Casimir inequalities for the spin-(1, 3/2) Heisenberg ladder with staggered dimerization

Each cell n ∈ ℤ has spins aₙ and bₙ of lengths 1 and 3/2 (ħ = 1), and

H = Σₙ [2 bₙ·aₙ₊₁ + 4 aₙ·bₙ₊₁ + 3 aₙ·bₙ].

Bound the ground-state energy per cell, e, in exact rationals by adding angular momenta.

Bounds and percentage ranges are rounded outwards (lower ends down, upper ends up), but a fraction's decimal after ≈ is rounded to the nearest. The gap and percentages come from the printed bounds.

Averaged over n, let x = ⟨bₙ·aₙ₊₁⟩, y = ⟨aₙ·bₙ₊₁⟩ and z = ⟨aₙ·bₙ⟩, so that e = 2x + 4y + 3z. A block here is two groups of spins, with one coupling inside each and one between them. The pairs in a group of total length A add up to [A(A + 1) − Σs(s + 1)]/2, and groups of lengths A ≥ B have a scalar product in [−B(A + 1), AB]. A block's lowest level is a linear inequality on the means, and a linear program combines these.

Single bonds give x ≥ −5/2, y ≥ −5/2 and z ≥ −5/2, so e ≥ −5 − 10 − 15/2 = −45/2 = −22.5.

Blocks of three spins:
- a₂·(b₁ + b₃) ≥ −1×(3 + 1), so x + y ≥ −4 (the last optimum had −5).
- a₂·(b₁ + b₂) ≥ −1×(3 + 1), so x + z ≥ −4 (was −5).
- a₁·(b₁ + b₂) ≥ −1×(3 + 1), so y + z ≥ −4 (was −5).
Then e = (3/2)(x + y) + (1/2)(x + z) + (5/2)(y + z) ≥ −6 − 2 − 10 = −18. An optimal point is x = −2, y = −2, z = −2.

Blocks of four spins:
- a₂·(b₁ + b₂ + b₃) ≥ −1×(9/2 + 1), so x + y + z ≥ −11/2 (was −6).
Then e = (x + y) + (x + y + z) + 2(y + z) ≥ −4 − 11/2 − 8 = −35/2 = −17.5. An optimal point is x = −3/2, y = −5/2, z = −3/2. Such blocks of five or six gain nothing in x, y and z alone.

All two-group blocks of up to six among seven consecutive spins (ordered a₁, b₁, a₂, …), with 12 unknowns, stay at −35/2.

From above, take products of blocks in which two groups at full length are coupled to their least total spin. The projection theorem gives the moments, and a bond between blocks has their product. Periods of 1, 2, 3 and 4 cells were searched.
- Single spins, repeated every cell: point a₁ up and b₁ down. Then x = −3/2, y = −3/2 and z = −3/2, so e ≤ −27/2 = −13.5.
- Pairs: nothing lower was found.
- Up to five spins, repeated every three cells: couple b₂ + b₃ + b₄ (spin 9/2) with a₂ + a₃ (spin 2) to total spin 5/2, pointing down, so that, for example, ⟨a₂·b₂⟩ = −11/6, ⟨bᶻ₂⟩ = −55/42 and ⟨aᶻ₂⟩ = 5/7; point a₁ up. Then x = (−275/294 − 11/6 − 55/42)/3 = −1199/882, y = (−55/42 − 2×11/6)/3 = −209/126 and z = (−55/42 − 2×11/6)/3 = −209/126, so e ≤ −4213/294 ≈ −14.3299.

Numerically, weighted clusters of 7 spins certify e ≥ −16.564 (0.2 s for the best cluster tried), and a matrix-product state of bond dimension 32 certifies e ≤ −16.213 (0.6 s). The gap between the rational bounds −35/2 and −4213/294 is 3.17, about 20% of |e| ≈ 16.213. By the numerical bounds, the rational lower bound's own error is 29 to 41% of that gap.

The matrix-product state has x = −1.535, y = −1.944 and z = −1.789 (uncertified). Its excess over −35/2, which includes its own error, is the sum of each inequality's slack times its multiplier:

inequality | slack | multiplier | product
x + y ≥ −4 | 0.521 | 1 | 0.521
x + y + z ≥ −11/2 | 0.232 | 1 | 0.232
y + z ≥ −4 | 0.267 | 2 | 0.534

These products, from the rounded means, add up to 1.287.

With coupling J on the z bonds, e = 2x + 4y + Jz. The inequalities above give:

J | optimal x, y, z | e ≥
0 to 4 | −3/2, −5/2, −3/2 | −13 − (3/2)J
4 to 16 | −3/2, −3/2, −5/2 | −9 − (5/2)J